A nonomino in the magnetic field B = 2

· ■ · · ·
■ ■ ■ ■ ■
· ■ ■ ■ ·

These unit squares have the origin at the picture's lower left corner. Bound the lowest eigenvalue λ₁ of the continuum (−i∇ − A)², with curl A = B and hard walls.

Bounds, including that on |A|, are rounded outwards (lower ones down, upper ones up). Percentages come from the printed bounds.

The flux is 2×9/2π = 2.86 quanta. Take A = B(−0.6y + 0.9, 0.4x − 1).

hull corner | A/B | squared
(0, 1) | (0.3, −1) | 1.09
(1, 0) | (0.9, −0.6) | 1.17
(4, 0) | (0.9, 0.6) | 1.17
(5, 1) | (0.3, 1) | 1.09
(5, 2) | (−0.3, 1) | 1.09
(2, 3) | (−0.9, −0.2) | 0.85
(1, 3) | (−0.9, −0.6) | 1.17
(0, 2) | (−0.3, −1) | 1.09

So |A| ≤ 1.09B, and by the triangle inequality no √λₙ moves faster than 1.09 per unit of B. If the bound so carried for level n exceeds Ritz value n − 1, Lehmann–Goerisch restores tight lower bounds below n. Each step thus spends at least one level. At B = 0, where Lehmann–Goerisch starts the chain from Liu's bound on a higher level, 3.3175 ≤ λ₁ ≤ 3.3179. Each row carries one bound to the next field, checks it against the Ritz value below it, and encloses λ₁ there.

at the old B | new B | carried bound | Ritz | λ₁
λ₁₉ ≥ 37.52 | 0.2 | (√37.52 − 0.218)² ≥ 34.89 | λ₁₈ ≤ 34.26 | 3.321 to 3.322
λ₁₈ ≥ 34.02 | 0.22 | (√34.02 − 0.0218)² ≥ 33.76 | λ₁₇ ≤ 33.33 | 3.322 to 3.323
λ₁₇ ≥ 33.06 | 0.24 | (√33.06 − 0.0218)² ≥ 32.80 | λ₁₆ ≤ 32.27 | 3.322 to 3.324
λ₁₆ ≥ 32.06 | 0.44 | (√32.06 − 0.218)² ≥ 29.63 | λ₁₅ ≤ 29.24 | 3.335 to 3.337
λ₁₅ ≥ 29.01 | 0.64 | (√29.01 − 0.218)² ≥ 26.70 | λ₁₄ ≤ 26.44 | 3.356 to 3.357
λ₁₄ ≥ 26.22 | 0.68 | (√26.22 − 0.0436)² ≥ 25.77 | λ₁₃ ≤ 25.36 | 3.361 to 3.362
λ₁₃ ≥ 25.20 | 0.74 | (√25.20 − 0.0654)² ≥ 24.54 | λ₁₂ ≤ 24.36 | 3.369 to 3.370
λ₁₂ ≥ 24.15 | 0.84 | (√24.15 − 0.109)² ≥ 23.09 | λ₁₁ ≤ 22.81 | 3.384 to 3.385
λ₁₁ ≥ 22.65 | 1.02 | (√22.65 − 0.1962)² ≥ 20.82 | λ₁₀ ≤ 20.73 | 3.415 to 3.417
λ₁₀ ≥ 20.61 | 1.24 | (√20.61 − 0.2398)² ≥ 18.49 | λ₉ ≤ 18.39 | 3.462 to 3.463
λ₉ ≥ 18.31 | 1.44 | (√18.31 − 0.218)² ≥ 16.49 | λ₈ ≤ 16.39 | 3.512 to 3.514
λ₈ ≥ 16.33 | 1.6 | (√16.33 − 0.1744)² ≥ 14.95 | λ₇ ≤ 14.79 | 3.557 to 3.559
λ₇ ≥ 14.72 | 1.64 | (√14.72 − 0.0436)² ≥ 14.38 | λ₆ ≤ 14.20 | 3.570 to 3.571
λ₆ ≥ 14.10 | 1.88 | (√14.10 − 0.2616)² ≥ 12.20 | λ₅ ≤ 12.07 | 3.648 to 3.649
λ₅ ≥ 12.00 | 1.98 | (√12.00 − 0.109)² ≥ 11.25 | λ₄ ≤ 11.09 | 3.683 to 3.685
λ₄ ≥ 11.02 | 2 | (√11.02 − 0.0218)² ≥ 10.87 | λ₃ ≤ 8.582 | 3.69093 to 3.69132

After 16 steps with 1571 quintic functions (8.4 s), 3.69093 ≤ λ₁ ≤ 3.69132, a width of 0.10% of the magnetic shift, which is about 3.69132 − 3.3175 = 0.37382. Also 5.798 ≤ λ₂ ≤ 5.800 and 8.574 ≤ λ₃ ≤ 8.582. The Landau bound λ₁ ≥ B reaches 54% of λ₁, and the diamagnetic bound, which is the field-free 3.3175, reaches 90%. Uncertified, the field-free state has the position covariance C ≈ [0.372, −0.028; −0.028, 0.146], so its shift B² det C/tr C ≈ 0.413 in the best linear gauge is 1.10 times the true one.